A particle in a wavy disc with the harmonics 1, 2 and 6

A hard wall follows (ρ cos t, ρ sin t), with ρ = 1 + 0.3 cos t + 0.1 cos 2t + 0.02 cos 6t. Bound the lowest eigenvalue λ of the continuum −∇² inside.

Bounds, including those on the sums u and v, are rounded outwards (lower ones down, upper ones up). Percentages come from the printed bounds.

The area is 1.0502π, so Faber–Krahn gives λ ≥ 5.506. In polar coordinates, these two sums solve −∇²ψ = k²ψ exactly, for k = 2.33 and 2.39:

u = J₀(2.33r) + 0.68 J₁(2.33r) cos θ + 0.41 J₂(2.33r) cos 2θ − 0.04 J₃(2.33r) cos 3θ − 0.33 J₄(2.33r) cos 4θ + 1.4 J₅(2.33r) cos 5θ − 0.29 J₆(2.33r) cos 6θ
v = J₀(2.39r) + 0.8 J₁(2.39r) cos θ + 0.42 J₂(2.39r) cos 2θ − 0.05 J₃(2.39r) cos 3θ − 0.37 J₄(2.39r) cos 4θ + 1.8 J₅(2.39r) cos 5θ − 1.1 J₆(2.39r) cos 6θ

Along the part of the wall that symmetry doesn't repeat, with each term rounded to three decimals and left out if that gives zero:

t | r | u on the wall | v on the wall
0° | 1.420 | −0.346 + 0.148 + 0.196 − 0.014 − 0.058 + 0.090 − 0.006 = 0.010 | −0.363 + 0.145 + 0.198 − 0.019 − 0.070 + 0.128 − 0.024 = −0.005
15° | 1.376 | −0.322 + 0.170 + 0.172 − 0.010 − 0.027 + 0.021 = 0.004 | −0.342 + 0.174 + 0.174 − 0.013 − 0.032 + 0.029 = −0.010
30° | 1.290 | −0.262 + 0.199 + 0.100 + 0.022 − 0.053 + 0.003 = 0.009 | −0.287 + 0.213 + 0.102 + 0.026 − 0.075 + 0.014 = −0.007
45° | 1.212 | −0.195 + 0.193 + 0.008 + 0.036 − 0.033 = 0.009 | −0.223 + 0.213 + 0.010 + 0.044 − 0.047 = −0.003
60° | 1.120 | −0.101 + 0.159 − 0.094 + 0.009 + 0.014 + 0.017 − 0.002 = 0.002 | −0.132 + 0.179 − 0.098 + 0.012 + 0.017 + 0.024 − 0.007 = −0.005
75° | 0.991 | 0.051 + 0.095 − 0.148 + 0.005 − 0.009 + 0.018 = 0.012 | 0.019 + 0.109 − 0.155 + 0.007 − 0.011 + 0.027 = −0.004
90° | 0.880 | 0.195 − 0.149 − 0.012 = 0.034 | 0.165 − 0.158 − 0.015 + 0.002 = −0.006
105° | 0.836 | 0.254 − 0.102 − 0.121 − 0.003 − 0.005 − 0.008 = 0.015 | 0.225 − 0.119 − 0.128 − 0.005 − 0.006 − 0.012 = −0.045
120° | 0.820 | 0.276 − 0.197 − 0.068 − 0.005 + 0.005 − 0.004 = 0.007 | 0.247 − 0.232 − 0.072 − 0.006 + 0.006 − 0.006 − 0.001 = −0.064
135° | 0.788 | 0.319 − 0.280 − 0.003 + 0.008 + 0.005 = 0.049 | 0.292 − 0.329 − 0.004 + 0.010 + 0.007 = −0.024
150° | 0.770 | 0.343 − 0.342 + 0.062 + 0.004 + 0.005 = 0.072 | 0.316 − 0.403 + 0.066 + 0.005 + 0.007 + 0.001 = −0.008
165° | 0.797 | 0.307 − 0.382 + 0.114 + 0.003 − 0.004 − 0.002 = 0.036 | 0.279 − 0.449 + 0.120 + 0.004 − 0.005 − 0.003 = −0.054
180° | 0.820 | 0.276 − 0.395 + 0.136 + 0.005 − 0.010 − 0.008 = 0.004 | 0.247 − 0.463 + 0.144 + 0.006 − 0.012 − 0.012 − 0.001 = −0.091

A fine grid with a bound on the second derivative proves u ≥ 0.0016 and v ≤ −0.0024 on the whole wall. As v(0) = 1, a nodal domain of v lies inside, so λ ≤ 2.39² = 5.7121. If u were negative somewhere inside, that nodal domain would have the level 2.33², and so by Faber–Krahn an area of at least 1.065π. The area 1.0502π is too small. So u is positive, and by Barta λ ≥ 2.33² = 5.4289, which falls short of the first bound. Linear programs for the coefficients, which must leave a margin for the gaps in the grid, give:

highest order | lower | upper | gap/upper | time
0 | 2.86 | 9.76 | 71% | 0.2 s
1 | 4.32 | 7.47 | 42% | 0.3 s
2 | 5.28 | 5.80 | 9.0% | 0.3 s
4 | 5.36 | 5.77 | 7.1% | 0.6 s
7 | 5.50 | 5.65 | 2.7% | 0.8 s
11 | 5.565 | 5.585 | 0.36% | 1.2 s
17 | 5.567 | 5.583 | 0.29% | 1.8 s

The best lower bound, 5.567, beats Faber–Krahn by 1.1%.